Onsager's bound for 28 ions in an anisotropic harmonic trap

28 classical point ions move in three dimensions: 20 of kind A (charge q = 1) and 8 of kind B (charge q = 3). A pair at distance r has the energy qq′/r, and the trap gives each particle q(x² + 4y² + 16z²)/2. Enclose the lowest energy E₀.

Bounds are rounded outwards (lower ones down, upper ones up), and the balanced spring constants down. Gaps come from the printed bounds, and shares of the gap are rounded so that they add up.

Onsager's idea is to smear each charge over a ball of radius a. By Newton's theorem that can only lower the repulsions, and it adds the self-energy 3q²/(5a). The result is a charged fluid, whose energy is convex in its density, so it can't lie below the fluid's equilibrium.

The fluid. A uniform ellipsoid with charge Q = 44 cancels the trap if its semi-axes have the product 3Q/21 = 44/7 and its depolarizing factors are 1/21, 4/21 and 16/21. The semi-axes X, Y, Z = 5.5029, 2.07505, 0.55048 balance spring constants of 0.99999, 3.99995, 15.99970, just below the true ones, which keeps the bound valid. Its energy is 0.9Q² R_F(X², Y², Z²) = 1742.4 × 0.396615 ≈ 691.06, with Carlson's elliptic integral.

Smearing also raises a particle's trap energy by (21/10)qa². The two costs are least at a³ = (1/7)q, when the ball has the fluid's density, and then total 0.9q²/a. The table uses the unrounded a.
kind | a | cost each | cost in all
A | 0.5228 | 1.72164 | 34.43
B | 0.7539 | 10.74345 | 85.95
Subtracting 120.38 gives E₀ ≥ 570.68.

The best of 300 numerical descents gives 570.68 ≤ E₀ ≤ 573.90. Smearing adds 3.822 to each of its second moments Σqx², which the table compares with the fluid's.
axis | fluid's edge | farthest particle | fluid's moment | crystal's | smeared crystal's
x | 5.50 | 4.58 | 266.5 | 254.9 | 258.7
y | 2.08 | 1.61 | 37.89 | 31.92 | 35.74
z | 0.55 | 0.00 | 2.667 | 0 | 3.822

Overlapping balls account for 1.6% of the gap (uncertified, from unrounded values): 18 AA pairs within 1.05, the closest at 0.89 (0.3%); 20 AB pairs within 1.28, the closest at 1.06 (0.9%) and 13 BB pairs within 1.51, the closest at 1.27 (0.4%). The rest is the smeared crystal's energy above the fluid's. Relative to the correlation energy, 117.2, by which the crystal undercuts the 691.06 of the fluid, the gap is 2.7%. Other shapes, each at its best size, do no better:
smearing | lower bound | gap
hollow spheres | 564.67 | 7.9%
Gaussian clouds | 566.59 | 6.2%
balls of one radius, 0.668 | 567.19 | 5.7%

By the virial theorem the trap holds a third of E₀, so in any ground state its energy is between 190.22 and 191.30.